Handy–Bessis bounds for the potential −0.25x⁶ + 5x² on −2 < x < 2

A particle is held in −2 < x < 2 by hard walls, where ψ = 0. It has H = ½p² + V, with V = −0.25x⁶ + 5x² and ħ = m = 1. V has a local minimum of 0 at x = 0; local maxima of 8.61 at x ≈ ±1.61. Bound the lowest level, E₀.

Bounds, including derived ones, are rounded outwards (lower ones down, upper ones up). Widths and widening factors come from the printed numbers.

The lowest state has no node, so μₜ = ∫xᵗψ dx are the moments of a positive measure. For a test function h, (H − E)h = R with
  R = −0.5h″ + (−0.25x⁶ + 5x² − E)h.
At E = E₀, ∫Rψ dx = −σh(−2) − σh(2), where σ = 0.5|ψ′| at x = 2. Taking h = xᵗ for even t gives
  −0.25μₜ₊₆ + 5μₜ₊₂ − Eμₜ − 0.5t(t − 1)μₜ₋₂ + 2σ·2ᵗ = 0
With μ₀ = 1, in terms of E, μ₂, μ₄ and μ₆,
  σ = 0.5E − 2.5μ₂ + 0.125μ₆
  μ₈ = −4 + 16E − 80μ₂ − 4Eμ₂ + 20μ₄ + 4μ₆
  μ₁₀ = 64E − 344μ₂ − 4Eμ₄ + 36μ₆
  μ₁₂ = −80 + 576E − 2880μ₂ − 80Eμ₂ + 340μ₄ + 144μ₆ − 4Eμ₆
  μ₁₄ = 2320E − 64E² − 12000μ₂ + 320Eμ₂ + 16E²μ₂ − 160Eμ₄ + 864μ₆ − 16Eμ₆

Their Hankel matrix must be positive, also when weighted by 4 − x². For instance,
  μ₄μ₈ − μ₆² = −4μ₄ + 16Eμ₄ − 80μ₂μ₄ − 4Eμ₂μ₄ + 20μ₄² + 4μ₄μ₆ − μ₆² ≥ 0
Where that fails, some h has R > 0 and is not negative at a wall, which the integral above forbids at E₀. At E = 0.7,
  h = x⁴ − 2x² + 2.4
  h″ = 12x² − 4
  R = −0.25x¹⁰ + 0.5x⁸ + 4.4x⁶ − 10.7x⁴ + 7.4x² + 0.32
R is positive for −2 < x < 2, with minimum 0.32 at x = 0. As h > 0 too, the local energy E + R/h exceeds E, and E₀ > 0.7 (Barta).
At E = 1.5,
  h = −x¹⁰ + 10x⁸ − 41x⁶ + 95x⁴ − 126x² + 83.7
  h″ = −90x⁸ + 560x⁶ − 1230x⁴ + 1140x² − 252
  R = 0.25x¹⁶ − 2.5x¹⁴ + 5.25x¹² + 27.75x¹⁰ − 143.5x⁸ + 235.575x⁶ − 157.5x⁴ + 37.5x² + 0.45
R is positive for −2 < x < 2, with minimum 0.45 at x = 0. Also h > 0, so E₀ > 1.5.
At E = 1.8,
  h = −x⁸ + 8x⁶ − 23x⁴ + 34x² − 20
  h″ = −56x⁶ + 240x⁴ − 276x² + 68
  R = 0.25x¹⁴ − 2x¹² + 0.75x¹⁰ + 33.3x⁸ − 96.4x⁶ + 91.4x⁴ − 23.2x² + 2
R is positive for −2 < x < 2, with minimum 0.25 at x ≈ ±0.410. Here h(2) = 4, and h changes sign at x ≈ ±1.14. Kept only where h < 0, so that hR < 0, the test function is a trial state of energy below E, so E₀ < 1.8.
At E = 1.58,
  h = −x¹² + 13x¹⁰ − 73x⁸ + 236.5x⁶ − 485x⁴ + 624x² − 397.4
  h″ = −132x¹⁰ + 1170x⁸ − 4088x⁶ + 7095x⁴ − 5820x² + 1248
  R = 0.25x¹⁸ − 3.25x¹⁶ + 13.25x¹⁴ + 7.455x¹² − 198.29x¹⁰ + 556.84x⁸ − 655.32x⁶ + 338.8x⁴ − 62.92x² + 3.892
R is positive for −2 < x < 2, with minimum 0.13 at x ≈ ±0.379. Here h(2) = 2.6, and h changes sign at x ≈ ±1.57, so E₀ < 1.58.
The table has the best bounds found as more moments are used, each with an exactly checked h. Diagonalization guides the search for E. The interval's width is relative to the first excitation energy, E₁ − E₀ ≈ 3.06.

moments up to | largest parity block | E₀ | width | seconds
x⁶ | 2 | ≥ −0.1 | — | 0.03
x⁸ | 3 | ≥ 0.2 | — | 0.04
x¹⁰ | 3 | [0.9, 4.2] | 1.1 | 0.06
x¹² | 4 | [1.22, 3.1] | 0.61 | 0.07
x¹⁴ | 4 | [1.34, 1.74] | 0.13 | 0.06
x¹⁶ | 5 | [1.520, 1.64] | 0.039 | 0.07
x²⁰ | 6 | [1.5627, 1.5685] | 0.0019 | 0.07
x²⁴ | 7 | [1.565163, 1.56527] | 3.5×10⁻⁵ | 0.09
x²⁸ | 8 | [1.5652045, 1.5652073] | 9.2×10⁻⁷ | 0.1
x³² | 9 | [1.56520588, 1.56520603] | 4.9×10⁻⁸ | 0.1

With moments up to x¹⁶: leaving out the matrix weighted by 4 − x² widens the interval to [1.520, 1.74], by a factor of 1.8.

Let E* be the lowest level for odd states. With test functions x h, and now μₜ = ∫xᵗ x ψ dx and σ = 0.5x |ψ′| at x = 2,
  R = −0.5h″ − x⁻¹h′ + (−0.25x⁶ + 5x² − E)h
  −0.25μₜ₊₆ + 5μₜ₊₂ − Eμₜ − 0.5t(t + 1)μₜ₋₂ + 2σ·2ᵗ = 0
  σ = 0.5E − 2.5μ₂ + 0.125μ₆
  μ₈ = −12 + 16E − 80μ₂ − 4Eμ₂ + 20μ₄ + 4μ₆
  μ₁₀ = 64E − 360μ₂ − 4Eμ₄ + 36μ₆
At E = 4.5,
  h = x¹² − 17x¹⁰ + 120x⁸ − 463x⁶ + 1068x⁴ − 1457x² + 970
  h′ = 12x¹¹ − 170x⁹ + 960x⁷ − 2778x⁵ + 4272x³ − 2914x
  h″ = 132x¹⁰ − 1530x⁸ + 6720x⁶ − 13890x⁴ + 12816x² − 2914
  R = −0.25x¹⁸ + 4.25x¹⁶ − 25x¹⁴ + 26.25x¹² + 331.5x¹⁰ − 1555.75x⁸ + 2861x⁶ − 2368x⁴ + 726.5x² + 6
R is positive for −2 < x < 2, with minimum 5.8 at x ≈ ±0.970. Also h > 0, so E* > 4.5.
At E = 4.7,
  h = −x¹² + 16x¹⁰ − 110x⁸ + 424x⁶ − 990x⁴ + 1373x² − 914
  h′ = −12x¹¹ + 160x⁹ − 880x⁷ + 2544x⁵ − 3960x³ + 2746x
  h″ = −132x¹⁰ + 1440x⁸ − 6160x⁶ + 12720x⁴ − 11880x² + 2746
  R = 0.25x¹⁸ − 4x¹⁶ + 22.5x¹⁴ − 21.3x¹² − 299.7x¹⁰ + 1413.75x⁸ − 2754.3x⁶ + 2614x⁴ − 1123.1x² + 176.8
R is positive for −2 < x < 2, with minimum 1.2 at x ≈ ±1.35. Here h(2) = 2, and h changes sign at x ≈ ±1.85, so E* < 4.7.
Moments up to x³² put E* in [4.62590604, 4.62590671], and E* − E₀ in [3.06070001, 3.06070083].